Freezing one spin at a time: a lower bound for a C₁₄H₁₄ dication with one hexagon in the Hubbard model

The neutral parent is C₁₄H₁₄, with the SMILES [CH2]C(=C)C([CH2])=CC=Cc1ccccc1. Its 14 carbons, numbered in that order, have one π orbital each, and the 14 bonds are 1–2–3, 4–5, 6–7–…–14, 2–4, 4–6 and 9–14. The Hamiltonian is H = −t Σ hᵢⱼ + U Σ nᵢ↑nᵢ↓, where hᵢⱼ = Σσ (c†ᵢσ cⱼσ + h.c.) hops along a bond. Here t = 1 and U = 2, so energies are in units of t.

We bound E₀, the lowest energy of this finite lattice model with 12 π electrons, from below using only 14×14 matrices.

Bounds are rounded outwards (lower ones down, upper ones up), unless marked “about”. Gaps and percentages come from the printed numbers.

The Hückel levels are ±2.175, ±2.042, ±1.520, ±1.126, ±1, ±0.720 and 0 (twice), so 12 free electrons close a shell below a gap of 0.720. Minimizing the one-body part and the interaction separately gives about −17.17. From above, the best determinant found, which breaks spin symmetry with |n↑ − n↓| up to 0.35, gives −11.864 and a matrix-product state of bond dimension 200 gives E₀ ≤ −12.750, a correlation energy of 0.886.

Every multiplet has a state with six electrons of each spin. Write H = H↑ + H↓, where H↑ has the up spins' one-body terms and half of the interaction. The down electrons don't move in H↑ (a Falicov–Kimball model), so its minimum is found by freezing them on six atoms, raising those by 1, and filling the lowest six levels. H↓ has the same minimum. There are 3,003 patterns, in 1,355 symmetry classes, and all were bounded in interval arithmetic in 0.2 s. These are the lowest eight and the highest two. A bond is cut if just one of its ends holds a frozen electron.

frozen on | equivalent patterns | bonds cut | moving electrons there | energy ≥
{1, 3, 5, 6, 8, 10} | 2 | 9 | 1.37 | −6.8845
{1, 3, 5, 6, 8, 12} | 1 | 9 | 1.38 | −6.8774
{1, 3, 5, 6, 8, 11} | 2 | 9 | 1.38 | −6.8603
{1, 3, 6, 8, 10, 14} | 1 | 10 | 1.35 | −6.8524
{1, 3, 5, 8, 10, 14} | 1 | 9 | 1.35 | −6.8470
{1, 3, 6, 8, 10, 12} | 2 | 10 | 1.36 | −6.8467
{1, 3, 5, 8, 10, 12} | 2 | 9 | 1.36 | −6.8420
{1, 3, 5, 6, 10, 14} | 1 | 9 | 1.38 | −6.8341
{2, 10, 11, 12, 13, 14} | 1 | 5 | not unique | −5.8958
{9, 10, 11, 12, 13, 14} | 1 | 1 | not unique | −5.8509

With {1, 3, 5, 6, 8, 10} frozen, the filled levels are −1.973, −1.779, −1.269, −0.891, −0.714 and −0.258, and the next is 0.715. Before rounding, the filled levels add up to the table's first energy, so E₀ ≥ 2×(−6.8845) = −13.7690. That closes 77% of the distance from −17.17 to the upper bound and leaves 115% of the correlation energy.

Nothing yet makes the frozen and the moving electrons share one density, as the two spins do at Sᶻ = 0 in any multiplet. Adding Σ wᵢ(nᵢ↑ − nᵢ↓) to H↑ and subtracting it from H↓ leaves H unchanged, and keeps the halves mirror images. A moving electron now pays wᵢ and a frozen one −wᵢ. The table gives mean densities per spin and atom for the pattern above, each rounded on its own, and tuned values of w, with w₁ = 0.

equivalent atoms | frozen | moving | trial state | w
1, 3 | 1 | 0.18 | 0.30 | 0
2 | 0 | 0.64 | 0.42 | 0.23
4 | 0 | 0.66 | 0.47 | 0.23
5 | 1 | 0.22 | 0.41 | 0.1
6 | 1 | 0.26 | 0.40 | 0.15
7 | 0 | 0.68 | 0.46 | 0.23
8 | 1 | 0.25 | 0.39 | 0.15
9 | 0 | 0.58 | 0.48 | 0.24
10, 14 | 1/2 | 0.39 | 0.47 | 0.21
11, 13 | 0 | 0.56 | 0.49 | 0.24
12 | 0 | 0.48 | 0.46 | 0.21

lowest patterns now | bonds cut | filled levels' sum ≥ | Σw over the pattern | energy ≥
{2, 8, 10, 11, 13, 14} | 9 | −5.2212 | 1.28 | −6.5012
{1, 4, 7, 10, 12, 14} | 12 | −5.4095 | 1.09 | −6.4995
{1, 4, 8, 10, 12, 14} | 12 | −5.4892 | 1.01 | −6.4992
{4, 7, 8, 10, 12, 14} | 11 | −5.2587 | 1.24 | −6.4987
{1, 4, 7, 8, 10, 14} | 10 | −5.4687 | 1.03 | −6.4987
{2, 7, 8, 10, 12, 14} | 11 | −5.2585 | 1.24 | −6.4985

So E₀ ≥ 2×(−6.5012) = −13.0024, and the gap shrinks by 75%, to 28% of the correlation energy. For other U and electron numbers N the same steps give:

U | N | a lowest pattern at w = 0 | bonds cut | E₀ ≥ | with tuned w | E₀ ≤ (determinant)
−4 | 12 | {2, 4, 7, 9, 11, 13} | 13 | −33.089 | −32.766 | −30.221
0.5 | 12 | {1, 3, 5, 6, 8, 10} | 9 | −16.184 | −15.919 | −15.831
4 | 12 | {1, 3, 5, 8, 10, 14} | 9 | −11.583 | −10.814 | −8.110
8 | 12 | {1, 3, 5, 8, 10, 14} | 9 | −9.456 | −8.809 | −5.508
16 | 12 | {1, 3, 7, 11, 12, 13} | 6 | −8.125 | −7.604 | −4.449
2 | 10 | {1, 3, 4, 5, 8} | 6 | −14.034 | −13.141 | −12.017
2 | 14 | {1, 3, 4, 7, 9, 11, 13} | 14 | −12.324 | −12.324 | −10.773